Barta's bound for the Heisenberg model on an open chain of 13

For 13 spins 1/2, H = Σ Sᵢ·Sⱼ over 12 bonds: 1–2, 2–3, 3–4, 4–5, 5–6, 6–7, 7–8, 8–9, 9–10, 10–11, 11–12, 12–13. Bound the lowest energy E with total Sᶻ = 1/2, and the step from E to the lowest energy with Sᶻ = 3/2.

Bounds are rounded outwards (lower ones down, upper ones up) unless marked “about”. Errors and the step's range come from the printed bounds.

Rotating the sublattice {2,4,6,8,10,12} by π about z (Marshall) makes every exchange element −1/2, so E ≥ min Hψ/ψ for any ψ > 0 on the 1716 configurations with 6 spins down. By Lieb–Mattis the ground state has spin (7 − 6)/2 = 1/2, so E is its energy. If a counts antiparallel bonds, ψ = 1 has Hψ/ψ = 3 − a. As a is at most 12 and averages 12×2×6×7/(13×12) = 84/13, −9 ≤ E ≤ −3.461.

Take ψ = tᵃ with t = 1.43. Exchanging an antiparallel bond's spins adds −½t^(the change in a) to the diagonal energy. The worst configuration at each a:
a | configurations | down spins of the worst | Hψ/ψ
12 | 1 | {2,4,6,8,10,12} | −3 − ½(2t⁻¹ + 10t⁻²) ≥ −6.145
11 | 12 | {1,4,6,8,10,12} | −2.5 − ½(t + 1 + t⁻¹ + 8t⁻²) ≥ −6.021
10 | 45 | {2,3,6,8,10,12} | −2 − ½(t² + t + 1 + t⁻¹ + 6t⁻²) ≥ −6.055
9 | 150 | {1,4,5,8,10,12} | −1.5 − ½(2t² + t + 1 + t⁻¹ + 4t⁻²) ≥ −6.088
8 | 250 | {2,3,6,7,10,12} | −1 − ½(3t² + t + 1 + t⁻¹ + 2t⁻²) ≥ −6.122
7 | 400 | {1,4,5,8,9,12} | −0.5 − ½(4t² + t + 1 + t⁻¹) ≥ −6.155
6 | 350 | {2,3,6,7,10,11} | −½(5t² + t) ≥ −5.828
5 | 300 | {1,2,5,6,9,10} | 0.5 − ½(5t²) ≥ −4.613
4 | 135 | {3,4,5,6,9,10} | 1 − ½(4t²) ≥ −3.090
3 | 60 | {1,2,3,4,7,8} | 1.5 − ½(3t²) ≥ −1.568
2 | 11 | {3…8} | 2 − ½(2t²) ≥ −0.045
1 | 2 | {1…6} | 2.5 − ½(t²) ≥ 1.477
So E ≥ −6.155. Raising t worsens the row a = 7, and lowering it a = 12. Numerically, those values of a hold 4.7% and 9.2% of the true state's weight.

For comparison, H is the sum of the stars of 2 bonds around {2,4,6,8,10,12}, with the minima −(2 + 2)/4, so E ≥ −6×1 = −6.

The eigenvector certifies −5.52533 ≤ E ≤ −5.52532. Barta's and Rayleigh's bounds, each optimized, with parameters counted after symmetry and errors relative to that upper end:
  tᵃ (1 parameter): −6.149 (11%) and −5.220 (5.5%)
  a factor per bond and site (12 parameters): −5.898 (6.7%) and −5.322 (3.7%)
  + pairs at distance 2 (18 parameters, 0.1 s): −5.847 (5.8%) and −5.433 (1.7%)
  + all pairs (41 parameters, 0.7 s): −5.577 (0.94%) and −5.52460 (0.013%)
Rayleigh's best t is about 1.796, and at its unrounded value Barta's bound is about −9.0.

With 5 spins down, such functions give [−5.018, −4.98363]. So by them alone the step lies between −5.018 + 5.5246 = 0.5066 and −4.98363 + 5.577 = 0.59337. That sector's eigenvector certifies [−4.98389, −4.98388], and the two eigenvectors narrow the difference to [0.54143, 0.54145].